Spin conditions in density-matrix bounds: VB, (6e, 9o)

The bond length is set to 1.89 Å. H is the Coulomb Hamiltonian of 6 electrons in the 9 natural orbitals of a CASSCF/cc-pVDZ solution, averaged equally over ⁵B₂ and ³B₂, with 11 inner orbitals (7 a₁, 2 b₁, 2 b₂) kept full. This finite model is defined by its integrals in double precision, and its lower bounds say nothing about the continuum.

Orbitals (C2v labels; main atomic weights):
1 (b₁): π; V 3d 58%, B 2p 41%
2 (a₁): σ; V 4s 40%, B 2p 30%
3 (a₁): V 3dδ
4 (b₂): π; V 3d 70%, B 2p 29%
5 (a₁): σ on V; V 3d 50%, V 4s 38%
6 (b₁): π*; B 2p 55%, V 3d 41%
7 (b₂): π*; B 2p 66%, V 3d 28%
8 (a₁): σ*; B 2p 58%, V 3d 31%
9 (a₂): V 3dδ

The determinant Φ with occupations |211110000⟩ and unpaired spins up lies at −967.3207 hartree. E is H's lowest quintet eigenvalue, in millihartree (mEh) from there, and −E will be called the correlation energy. How much does each way of imposing the spin tighten the lower bound, and can the bounds order the quintet and the triplet of this H?

Energy bounds are rounded outwards (lower ones down, upper ones up). The gaps and percentages that follow come from the printed numbers.

⟨H⟩ is linear in the one- and two-electron density matrices (the moments), so its minimum under conditions that every state obeys is a lower bound, here certified in interval arithmetic. The minimizing moments are called the optimum. With annihilators a, occupations n = a†a and their total N, ⟨B†B⟩ ≥ 0 for any linear combination B of monomials aa (D), a†a† (Q) or a†a (G). For aaa (T1) or a†aa (T2), the three-electron terms cancel in ⟨B†B + BB†⟩ ≥ 0. T2′ is ⟨B†B + CC†⟩ ≥ 0, where C is of type a†aa and B adds single annihilators to it.

Full CI (260 ⁵B₂ functions) gives a state Ψ with the leading weights |211110000⟩ 0.811, |011112000⟩ 0.045, |111011100⟩ 0.028, |111111000⟩ 0.027, |111101010⟩ 0.016, |101111010⟩ 0.012 and occupations 1.768, 0.974, 0.995, 0.935, 0.951, 0.213, 0.075, 0.070, 0.020. Another quintet lies only about 3.2 mEh higher, so an optimum may resemble a mixture of states more than Ψ. Ψ proves E ≤ −136.22 and is numerically exact, so a lower bound's gap to that is its own slack. The lowest singlet (¹A₁, led by |211200000⟩ 0.434, |220200000⟩ 0.144) is at most −95.8, the lowest triplet (³B₂, led by |221100000⟩ 0.371, |211110000⟩ 0.271) is at most −114.42 and the lowest septet (⁷A₁, led by |111110001⟩ 0.809, |111010101⟩ 0.061) is at most −131.2.

With only ⟨X(N − 6)⟩ = 0, for X = 1 or a†a, every spin is admitted. ⟨X(S_z − 2)⟩ = 0 admits every S ≥ 2. ⟨S²⟩ = 6 on spin-averaged moments admits mixtures, such as 3/5 triplet and 2/5 septet (3/5×2 + 2/5×12 = 6). Those trial states give 3/5×(−114.42) + 2/5×(−131.2) ≈ −121.1, which is above E, so this mixture does no harm. One can also fix ⟨S²⟩ together with any S_z of the quintet. In the top component, S_z = 2, which is Ψ's and has 5 ↑ and 1 ↓ electrons, ⟨S₋S₊⟩ = 6 − 2×3 = 0, so ⟨XS₊⟩ = 0 as well.

Lower bounds on E, with gaps over the correlation energy (– was not run):
imposed | moments | DQG | DQG+T1 | DQG+T1+T2′ | seconds | ⟨S²⟩ at DQG
no spin | 498 | −186.0 (37%) | −180.6 (33%) | −156.7 (15%) | 0.3/0.7/4.6 | 7.05
S², averaged | 498 | −185.0 (36%) | −180.4 (32%) | −151.99 (12%) | 0.2/0.6/4.2 | 6.00
S_z = 2 alone | 1,279 | −167.0 (23%) | −156.5 (15%) | – | 1.8/5.8 | 8.59
S², S_z = 0 | 1,279 | −184.9 (36%) | −180.3 (32%) | – | 3.1/3.3 | 6.00
S², S_z = 1 | 1,279 | −181.1 (33%) | −175.8 (29%) | – | 1.8/4.3 | 6.00
S², S_z = 2, S₊ | 1,279 | −157.9 (16%) | −150.94 (11%) | −139.98 (2.8%) | 1.8/3.4/29 | 6.00

The top component closes 56% of the averaged DQG gap. In a true quintet, the projection theorem gives that component's n↑, n↓ = n/2 ± 1/3 ⟨s·S⟩ for an orbital with occupation n and spin s. At the DQG optima (uncertified):
orbital | n↑, n↓ in Ψ | top component | averaged n | averaged ⟨s·S⟩ | implied n↑, n↓
1 | 0.902, 0.866 | 0.871, 0.447 | 1.235 | 1.048 | 0.967, 0.268
2 | 0.972, 0.002 | 0.951, 0.057 | 1.142 | 1.305 | 1.006, 0.136
3 | 0.980, 0.015 | 0.786, 0.044 | 0.711 | 0.887 | 0.651, 0.060
4 | 0.926, 0.008 | 0.887, 0.268 | 1.185 | 1.188 | 0.989, 0.197
5 | 0.949, 0.002 | 0.920, 0.037 | 0.934 | 1.213 | 0.871, 0.063
6 | 0.115, 0.097 | 0.116, 0.064 | 0.162 | 0.048 | 0.097, 0.065
7 | 0.071, 0.004 | 0.102, 0.049 | 0.148 | 0.004 | 0.075, 0.073
8 | 0.067, 0.003 | 0.093, 0.015 | 0.120 | −0.044 | 0.045, 0.075
9 | 0.017, 0.003 | 0.274, 0.018 | 0.364 | 0.350 | 0.299, 0.065
No quintet has n₂↑ = 1.006.

With S_z = 2 alone, the DQG optimum breaks ⟨XS₊⟩ = 0 for X = a†₁↓a₁↑.
term of XS₊ | Ψ | that optimum
n₁↓ − n₁↑n₁↓ | 0.033 | 0.101
a†₁↓a†₂↑a₂↓a₁↑ | −0.001 | 0.073
a†₁↓a†₃↑a₃↓a₁↑ | −0.011 | 0.067
a†₁↓a†₄↑a₄↓a₁↑ | −0.006 | 0.084
a†₁↓a†₅↑a₅↓a₁↑ | −0.004 | 0.069
a†₁↓a†₆↑a₆↓a₁↑ | −0.019 | −0.001
a†₁↓a†₇↑a₇↓a₁↑ | 0.005 | 0.012
a†₁↓a†₈↑a₈↓a₁↑ | 0.004 | 0.008
a†₁↓a†₉↑a₉↓a₁↑ | −0.002 | 0.072
sum | −0.001 (0 before rounding) | 0.485

Even in the top component, the DQG optimum violates T1, for example on orbitals 3, 9 [V 3dδ]. For B = a₉↑a₃↓a₃↑ (braces are anticommutators), {B†, B} = n₃↑n₃↓n₉↑ + (1−n₃↑)(1−n₃↓)(1−n₉↑) = 1 − n₃↑ − n₃↓ − n₉↑ + n₃↑n₃↓ + n₃↑n₉↑ + n₃↓n₉↑ has the mean 0.005 in Ψ, but −0.017 in that optimum. Alone, this inequality gives E ≥ −157.7, closing 0.9% of the gap.

There too, the DQG optimum violates T2, for example on orbitals 3 [V 3dδ], 4 [π], 6, 7 [π*] and 9 [V 3dδ]. Take B₁ = a†₃↑a₉↑a₇↑ and B₂ = a†₆↑a₇↑a₄↑.
rounded mean of | Ψ | DQG
{B₁†, B₁} = (1−n₃↑)n₇↑n₉↑ + n₃↑(1−n₇↑)(1−n₉↑) = n₃↑ − n₃↑n₇↑ − n₃↑n₉↑ + n₇↑n₉↑ | 0.904 | 0.768
{B₂†, B₂} = n₄↑(1−n₆↑)n₇↑ + (1−n₄↑)n₆↑(1−n₇↑) | 0.012 | −0.003
{B₁†, B₂} = [n₇↑ + (1−n₇↑)]a†₆↑a†₉↑a₄↑a₃↑ = a†₆↑a†₉↑a₄↑a₃↑ | 0.031 | 0.108
The last column's −0.003 for B₂ is already impossible, and the cross term makes it worse. For B = B₁ − 5B₂, ⟨B†B + BB†⟩ = 0.768 − 25×0.003 − 10×0.108 = −0.387, against 0.894 in Ψ. Alone, this 2×2 block gives E ≥ −157.7, closing 0.9% of the gap.

With averaged moments, the DQG optimum violates T1, for example on orbitals 1 [π] and 6 [π*]. For B = a₆↑a₁↓a₁↑, {B†, B} = n₁↑n₁↓n₆↑ + (1−n₁↑)(1−n₁↓)(1−n₆↑) = 1 − n₁↑ − n₁↓ − n₆↑ + n₁↑n₁↓ + n₁↑n₆↑ + n₁↓n₆↑ has the mean 0.005 in the averaged Ψ, but −0.053 in that optimum.

The triplet is bounded with averaged moments and ⟨S²⟩ = 2. With the top component's bounds and the two trial energies, that encloses its height above the quintet.
conditions | triplet ≥ | at least | at most
DQG | −168.6 | −168.6 − (−136.22) = −32.38 | −114.42 − (−157.9) = 43.48
DQG+T1 | −166.3 | −166.3 − (−136.22) = −30.08 | −114.42 − (−150.94) = 36.52
DQG+T1+T2′ | −133.07 | −133.07 − (−136.22) = 3.15 | −114.42 − (−139.98) = 25.56
DQG+T1+T2′ proves that the quintet is the lower of the two in these orbitals.